The scattering parameter of the tail 1/r¹² outside a hard core in two dimensions, |m| = 1, bounded by its Born series

In the continuum in two dimensions, H = −∇² + g v(r) (ħ = 1, mass ½), with v(r) = 1/r¹² outside a hard core at r = 1, where the wavefunction vanishes. At zero energy and |m| = 1 the radial function R approaches r − a/r. How tightly do N Born terms confine a at g = −109 and g = 2000, and what changes with |m| = 2?

Bounds are rounded outwards (lower ones down, upper ones up), as is the limit on the eigenvalues x, but coefficients in formulas go to the nearest. Percentages, except shares of μ, come from the printed numbers.

Expand r R = Σ(−g)ⁿfₙ from the free solution f₀ = r² − 1. Later orders are bounded and solve −fₙ₊₁″ + fₙ₊₁′/r = v fₙ with fₙ₊₁(1) = 0. Then a = 1 + m₀g − m₁g² + m₂g³ − …, with mₙ = fₙ₊₁(∞).

v f₀ = 1/r¹⁰ − 1/r¹²
f₁ = 1/240 − 1/(80r⁸) + 1/(120r¹⁰)
m₀ = 1/240 ≈ 0.004166667
v f₁ = 1/(240r¹²) − 1/(80r²⁰) + 1/(120r²²)
f₂ = 1/52800 − 1/(28800r¹⁰) + 1/(28800r¹⁸) − 1/(52800r²⁰)
m₁ = 1/52800 ≈ 0.00001893939
m₂ = 107/1064448000, m₃ ≈ 5.457299×10⁻¹⁰, m₄ ≈ 2.975463×10⁻¹², m₅ ≈ 1.623724×10⁻¹⁴, m₆ ≈ 8.862381×10⁻¹⁷

These are moments of a positive measure μ on the eigenvalues x of the Birman–Schwinger kernel K = √v (−∇²)⁻¹ √v, and a − 1 = ∫ g dμ/(1 + gx). Here Tr K = 1/120 ≈ 0.0083333 and Tr K² = 1/31680 ≈ 0.000031566, which exceeds each x², so 0 < x < 1/177. For g > −177, Jensen's inequality for dμ shows that 1 + (g/240)/(1 + g/220) is below a for repulsion and above it for attraction. For x dμ it gives a ≤ 1 + g/240 − (g²/52800)/(1 + 107g/20160). For (1 − 177x)dμ, whose mean is (m₁ − 177m₂)/(m₀ − 177m₁) = 407/288960, it gives a ≥ 1 + 0.00108485g/(1 + 407g/288960) + 0.00308181g/(1 + g/177). With m₀m₂ − m₁² = 169/2810142720000, m₀m₃ − m₁m₂ ≈ 3.7006×10⁻¹³ and m₁m₃ − m₂² ≈ 2.3120×10⁻¹⁶, the two-point Gauss rule sharpens the first formula to 1 + (g/240 + 6.69947×10⁻⁶ g²)/(1 + 2371g/385320 + 3.84449×10⁻⁶ g²). Decimals are shown rounded, while these formulas, the Born sums and the bounds use unrounded ones. The tables use such rules for N moments, fixing nodes at the ends of the range as needed (Radau, Lobatto), and gaps are relative to a − 1 as found by direct integration.

At g = −109 the sector has no bound state, since 109 < 177:
N | Born sum | lower | upper | gap
1 | 0.5458 | −0.183 | 0.546 | 73%
2 | 0.3208 | −0.040 | 0.100 | 14%
3 | 0.1906 | −0.015 | 0.012 | 2.7%
4 | 0.1136 | −0.0051 | 0.00105 | 0.62%
5 | 0.06782 | 0.00002 | 0.000610 | 0.059%
6 | 0.04059 | 0.000565 | 0.00059198 | 0.0027%
Direct integration (uncertified) gives 0.00059162, so the four-term sum misses by 11% and the Gauss rule by 0.046%.

At g = 2000 the series diverges, its radius being below m₀/m₁ ≈ 220.0:
N | Born sum | lower | upper | gap
1 | 9.333 | 1.67 | 9.34 | 586%
2 | −66.42 | 1.82 | 3.18 | 104%
3 | 737.7 | 2.06 | 2.82 | 58%
4 | −7994 | 2.224 | 2.64 | 32%
5 | 87220 | 2.237 | 2.345 | 8.3%
6 | −952000 | 2.3023 | 2.339 | 2.8%
7 | 1.039×10⁷ | 2.3031 | 2.3101 | 0.53%
Direct integration (uncertified) gives 2.3085, so the upper bound has 80% of the slack at N = 4.

With |m| = 2, R approaches r² − a/r², r²R = Σ(−g)ⁿfₙ, f₀ = r⁴ − 1 and −fₙ₊₁″ + 3fₙ₊₁′/r = v fₙ with fₙ₊₁(1) = 0:
v f₀ = 1/r⁸ − 1/r¹²
f₁ = 1/105 − 1/(60r⁶) + 1/(140r¹⁰)
m₀ = 1/105 ≈ 0.009523810
v f₁ = 1/(105r¹²) − 1/(60r¹⁸) + 1/(140r²²)
f₂ = 29/940800 − 1/(14700r¹⁰) + 1/(19200r¹⁶) − 1/(67200r²⁰)
m₁ = 29/940800 ≈ 0.00003082483
m₂ = 713/5457816000, m₃ ≈ 5.752914×10⁻¹⁰
Now Tr K = 1/140 ≈ 0.0071429 and Tr K² = 1/47040 ≈ 0.000021259, so 0 < x < 1/216. For g > −216, 1 + 0.00356646g/(1 + 0.000909725g) + 0.00595735g/(1 + g/216) ≤ a ≤ 1 + g/105 − (29g²/940800)/(1 + 2852g/672945). At g = −109 that is −0.743 ≤ a ≤ −0.718, around the integrated −0.73094, a gap of 1.4% instead of 2.7%. The Gauss rule 1 + (g/105 + 0.0000162124g²)/(1 + 8608g/1742895 + 2.26828×10⁻⁶ g²) gives a ≤ −0.73037. Numerically, the largest x is 1/224.8 instead of 1/183.2, and its share of μ 68% instead of 80%.